A characteristic polynomial for hard-core bosons on the complete bipartite graph of 2 + 4 sites

The bonds ⟨ij⟩ are 1–3, 1–4, 1–5, 1–6, 2–3, 2–4, 2–5, 2–6. N bosons, at most one to a site, have H = Σ [V nᵢnⱼ − t(bᵢ†bⱼ + bⱼ†bᵢ)]. Enclose the lowest eigenvalue E₀ for
  (a) N = 4; t = 1; V = 2
  (b) N = 4; t = 3; V = −2
  (c) N = 4; t = 1; V = 4
  (d) N = 4; t = 3; V = 8

Bounds are rounded outwards (lower ones down, upper ones up). Percentages come from the rounded numbers as printed.

(a) No off-diagonal element is positive, so by Perron–Frobenius some ground state is nonnegative and has every symmetry. Up to the site permutations (3 4 5 6), (1 2) and (3 4), the amplitudes (with their weights) are ψ₁ on 111100 (6), ψ₂ on 101110 (8), ψ₃ on 001111 (1). The weight w counts the configurations that share an amplitude. H is symmetric for the squared norm Σ wψ², and ⟨H⟩ = Σ wψ(Hψ)/Σ wψ². On the amplitudes, H acts as
  (Hψ)₁ = 8ψ₁ − 4ψ₂
  (Hψ)₂ = −3ψ₁ + 6ψ₂ − ψ₃
  (Hψ)₃ = −8ψ₂
The sums of the principal minors, size by size, are 8 + 6 = 14; 36 − 8 = 28; −64. So q(x) = det(x − H) = x³ − 14x² + 28x + 64.

Expand about a whole number just below the spectrum: q(−2 + u) = u³ − 20u² + 96u − 56. The roots u are real because H is Hermitian, and positive because the signs alternate. With cₖ the coefficient of uᵏ, Σ 1/u = −c₁/c₀ and Σ 1/u² = (c₁² − 2c₀c₂)/c₀², and each sum exceeds the term of the lowest root. Σ 1/u = 12/7 gives E₀ ≥ −1.4167 (Newton's step), and Σ 1/u² = (96² − 2·56·20)/56² gives E₀ ≥ −2 + 56/√6976 ≥ −1.3296. The quotient of the sums is a weighted mean of the roots, so E₀ ≤ −2 + 96·56/6976 ≤ −1.2293. The trial state ψ = (1, 2, 12) has Hψ = (0, −3, −16) and ⟨H⟩ = (−48 − 192)/(6 + 32 + 144) = −120/91 ≤ −1.3186.

Hence −1.3296 ≤ E₀ ≤ −1.3186, a gap of 0.83% of the trial energy's depth below the best unsymmetrized configuration (at 0). Numerically (uncertified) E₀ ≈ −1.3249, so the upper bound has 57% of the slack.

(b) Now
  (Hψ)₁ = −8ψ₁ − 12ψ₂
  (Hψ)₂ = −9ψ₁ − 6ψ₂ − 3ψ₃
  (Hψ)₃ = −24ψ₂
The minors add to −8 − 6 = −14; −60 − 72 = −132; 576. So q(x) = x³ + 14x² − 132x − 576.

Now q(−20 + u) = u³ − 46u² + 508u − 336. Σ 1/u = 127/84 gives E₀ ≥ −19.3386, and Σ 1/u² = (508² − 2·336·46)/336² gives E₀ ≥ −20 + 336/√227152 ≥ −19.2951. Their quotient gives E₀ ≤ −20 + 508·336/227152 ≤ −19.2485. The trial state ψ = (3, 3, 4) has Hψ = (−60, −57, −72) and ⟨H⟩ = (−1080 − 1368 − 288)/(54 + 72 + 16) = −1368/71 ≤ −19.2676.

Hence −19.2951 ≤ E₀ ≤ −19.2676, a gap of 0.24% of the trial energy's depth below the best unsymmetrized configuration (at −8). Numerically E₀ ≈ −19.2942, so the upper bound has 97% of the slack.

(c) Now
  (Hψ)₁ = 16ψ₁ − 4ψ₂
  (Hψ)₂ = −3ψ₁ + 12ψ₂ − ψ₃
  (Hψ)₃ = −8ψ₂
The minors add to 16 + 12 = 28; 180 − 8 = 172; −128. So q(x) = x³ − 28x² + 172x + 128.

Now q(−1 + u) = u³ − 31u² + 231u − 73. Σ 1/u = 231/73 gives E₀ ≥ −0.6840, and Σ 1/u² = (231² − 2·73·31)/73² gives E₀ ≥ −1 + 73/√48835 ≥ −0.6697. Their quotient gives E₀ ≤ −1 + 231·73/48835 ≤ −0.6546. The trial state ψ = (0, 1, 12) has Hψ = (−4, 0, −8) and ⟨H⟩ = (−96)/(8 + 144) = −12/19 ≤ −0.6315.

Hence −0.6697 ≤ E₀ ≤ −0.6546, a gap of 2.3% of the upper bound's depth below the best unsymmetrized configuration (at 0). Numerically E₀ ≈ −0.6695, so the upper bound has 99% of the slack.

(d) Now
  (Hψ)₁ = 32ψ₁ − 12ψ₂
  (Hψ)₂ = −9ψ₁ + 24ψ₂ − 3ψ₃
  (Hψ)₃ = −24ψ₂
The minors add to 32 + 24 = 56; 660 − 72 = 588; −2304. So q(x) = x³ − 56x² + 588x + 2304.

Now q(−4 + u) = u³ − 68u² + 1084u − 1008. Σ 1/u = 271/252 gives E₀ ≥ −3.0702, and Σ 1/u² = (1084² − 2·1008·68)/1008² gives E₀ ≥ −4 + 1008/√1037968 ≥ −3.0107. Their quotient gives E₀ ≤ −4 + 1084·1008/1037968 ≤ −2.9472. The trial state ψ = (0, 1, 9) has Hψ = (−12, −3, −24) and ⟨H⟩ = (−24 − 216)/(8 + 81) = −240/89 ≤ −2.6966.

Hence −3.0107 ≤ E₀ ≤ −2.9472, a gap of 2.2% of the upper bound's depth below the best unsymmetrized configuration (at 0). Numerically E₀ ≈ −3.0095, so the upper bound has 98% of the slack.